A two-dimensional electron and a repulsive charge in a magnetic field, with a flux line: moment bounds

In effective atomic units H = ½(p + A)² + 1/r in the continuum plane, with A_φ = r + (1/3)/r and no spin. Enclose E, the lowest level that goes as e^(imφ) with m = −3 and vanishes at the origin.

Bounds are rounded outwards (lower ones down, upper ones up). Gaps and percentages come from the printed numbers.

The radial potential is (32/9)/r² + 1/r − 8/3 + ½r². Without the charge, the lowest radial function is g = r^(8/3) exp(−½r²), at 1. Write E = 1 − b. Then b < 0, and g as a trial gives b ≥ −0.585 > −1.

The true radial function ψ is positive, so μⱼ = ∫rʲgψ dr are moments of a positive measure. Testing the equation against rʲg gives (b + j)μⱼ₊₁ = −μⱼ + ½j(j + 16/3)μⱼ₋₁. From μ₀ = 1,
  μ₁ = −1/b
  μ₂ = (−μ₁ + (19/6)μ₀)/(b + 1) = (6 + 19b)/[6b(1 + b)]
  μ₃ = (−μ₂ + (22/3)μ₁)/(b + 2) = (−50 − 63b)/[6b(1 + b)(2 + b)]
  μ₄ = (−μ₃ + (25/2)μ₂)/(b + 3) = (400 + 1226b + 475b²)/[12b(1 + b)(2 + b)(3 + b)]
  μ₅ = (−μ₄ + (56/3)μ₃)/(b + 4) = (−18000 − 30446b − 8481b²)/[36b(1 + b)(2 + b)(3 + b)(4 + b)]
  μ₆ = (−μ₅ + (155/6)μ₄)/(b + 5) = (284000 + 883012b + 501492b² + 73625b³)/[72b(1 + b)(2 + b)(3 + b)(4 + b)(5 + b)]

So every Hankel determinant of the moments is positive. Each is cleared of positive factors here, and solved within the interval left so far.
  μ₀μ₂ − μ₁²: −6 + 19b² > 0, so b ≤ −0.56195.
  μ₁μ₃ − μ₂²: 228 + 186b − 572b² − 361b³ > 0, so b ≥ −0.57616.
  3×3, from μ₀ to μ₄: −2304 + 1800b + 23772b² + 10416b³ − 44914b⁴ − 43573b⁵ − 10108b⁶ > 0, so b ≤ −0.57123.
  3×3, from μ₁ to μ₅: 1692000 + 6423264b + 5552472b² − 10115880b³ − 25938892b⁴ − 20869990b⁵ − 7027159b⁶ − 840408b⁷ > 0, so b ≥ −0.57153.
  4×4, from μ₀ to μ₆: 1523232000 + 10846987776b + 18046774080b² − 30358635840b³ − 123300593568b⁴ − 97629454080b⁵ + 94406021752b⁶ + 239431800472b⁷ + 203502596864b⁸ + 92918879620b⁹ + 24124802423b¹⁰ + 3345885484b¹¹ + 192052000b¹² > 0, so b ≤ −0.57141.

To illustrate, take b a little off the final result. At b = −0.58, μ₁ to μ₃ are 1.72414, 3.43459 and 6.48527, and the matrix from μ₁ has pivots 1.72 and −0.36. At b = −0.56, μ₁ to μ₂ are 1.78571 and 3.13853, and the matrix from μ₀ has pivots 1.00 and −0.050. So both are excluded.

Exact root isolation continues this, with abs(b) taken at the last upper bound:
last moment | degree in b | b ≥ | b ≤ | gap/abs(b) | seconds
μ₂ | 2 | −0.585 | −0.561 | 0.042 | <0.001
μ₃ | 3 | −0.577 | −0.561 | 0.028 | 0.001
μ₄ | 6 | −0.5762 | −0.5712 | 0.0088 | 0.002
μ₅ | 7 | −0.57153 | −0.57123 | 5.3e-4 | 0.002
μ₆ | 12 | −0.57153 | −0.57141 | 2.1e-4 | 0.006
μ₇ | 14 | −0.5714208 | −0.5714110 | 1.7e-5 | 0.007
μ₈ | 20 | −0.5714208 | −0.5714168 | 7.0e-6 | 0.01
μ₉ | 22 | −0.57141725 | −0.57141684 | 7.2e-7 | 0.02
So 1.57141684 ≤ E ≤ 1.57141725. First-order theory gives b ≈ −Γ(19/6)/Γ(11/3) ≈ −0.5845, which overstates the repulsion by 2.3%.